Ring puckering of 1,2-oxathietane

Let x measure the puckering of the four-membered ring in 1,2-oxathietane (SMILES C1CSO1), as mass-weighted distance from planarity along a relaxed path, in units of 1.4 √u Å. In cm⁻¹, on the whole line,

H = −8.6 d²/dx² + V, V = −539.9x² + 298.2x⁴.

V was fitted to MP2/def2-TZVPP energies for |x| ≤ 1.5 (rms error 2 cm⁻¹); the rounded numbers define H. Bound the lowest even and odd levels, E₀ and E₁, and their difference δ. All claims are about this model, not about experiment.

Bounds, including derived ones and any figure marked "at most", are rounded outwards (lower ones down, upper ones up). Widths, ratios and the percentage come from the printed numbers.

V has minima of −244.38 at x = ±0.951, with harmonic quantum 192.7. A tangent to V as a function of x² is an oscillator that lies under it:

V ≈ −246.94 + 2.824x² + 298.2(x² − 0.91)².

Dropping the last term gives E₀ ≥ −242.1, from −246.94 + √(8.6·2.824). That falls short of the best upper bound below by 97% of the zero-point energy, 90.22. The tangent at x² = 0.94 gives E₁ ≥ −223.5, from −263.49 + 3√(8.6·20.716).

Bazley and Fox keep part of what was dropped: R² ≥ RPR for any projector P. For that take

V = −1717.632 + 891.46x² + 298.2(x² − 2.4)².

Its oscillator has states |n⟩ at −1717.632 + 87.5589(2n + 1), and R = x² − 2.4 has ⟨n|R|n⟩ = 0.04911(2n + 1) − 2.4 and ⟨n + 2|R|n⟩ = 0.04911√((n + 1)(n + 2)). The rest of V is 298.2R². With P on the first N states of a given parity, only finitely many levels move. For N = 1, R|0⟩ = −2.351|0⟩ + 0.06945|2⟩, so the even block is

[18.0, −48.7; −48.7, −1278.4],

with lowest eigenvalue at least −1281; the first unmoved even level is −929.6. The smaller of the two bounds E₀, and is still below the tangent bound. Upper ends in the table are Ritz values in the same N + 1 states.

N | E₀ | E₁ | δ | width/final δ | time
1 | [−1281, −37] | [−1107, −45] | [−1070, 1236] | 1700 | 9 ms
2 | [−933, −90] | [−761, −109] | [−671, 824] | 1100 | 7 ms
4 | [−263, −150] | [−161.4, −151.7] | [−12, 112] | 93 | 8 ms
6 | [−154.57, −154.15] | [−153.01, −152.81] | [1.14, 1.76] | 0.46 | 9 ms
8 | [−154.16425, −154.16335] | [−152.8295, −152.8281] | [1.3338, 1.3362] | 0.0018 | 9 ms
10 | [−154.1634192, −154.1634114] | [−152.828242, −152.828230] | [1.335169, 1.335190] | 1.6×10⁻⁵ | 10 ms

The two brackets separate at N = 6. At N = 4 the lower bound on E₀ is off by at most 110 and the upper one by at most 4.2. The last row also gives E₂ in [−16.273384, −16.273300] and E₃ in [16.751945, 16.751995]. Since E₀ < V(0) = 0, the ground state of 1,2-oxathietane dips at planarity; the higher eigenvalues of the last row's matrices show that exactly 3 levels lie below the barrier. The splitting is 40.027 to 40.028 GHz. E₃ − E₂ is 25 times δ. The semiclassical estimate 192.7·exp(−3.670)/√(eπ) = 1.68, with the barrier integral at the harmonic level, is 1.26 times δ.

With the same V and other masses, and R chosen afresh for each:

change | kinetic coefficient | N | E₀ | δ | lower end/1.335169
D for H throughout | 6.47 | 12 | [−165.048, −165.047] | [0.45577, 0.45578] | 0.341
T for H throughout | 5.4 | 12 | [−171.440, −171.439] | [0.21170, 0.21171] | 0.159

Gaps and ratios use the printed bounds unless stated. Intermediate decimals and uncertified values are each rounded from full precision. The final bounds are the row N = 10, and the worked block is the row N = 1.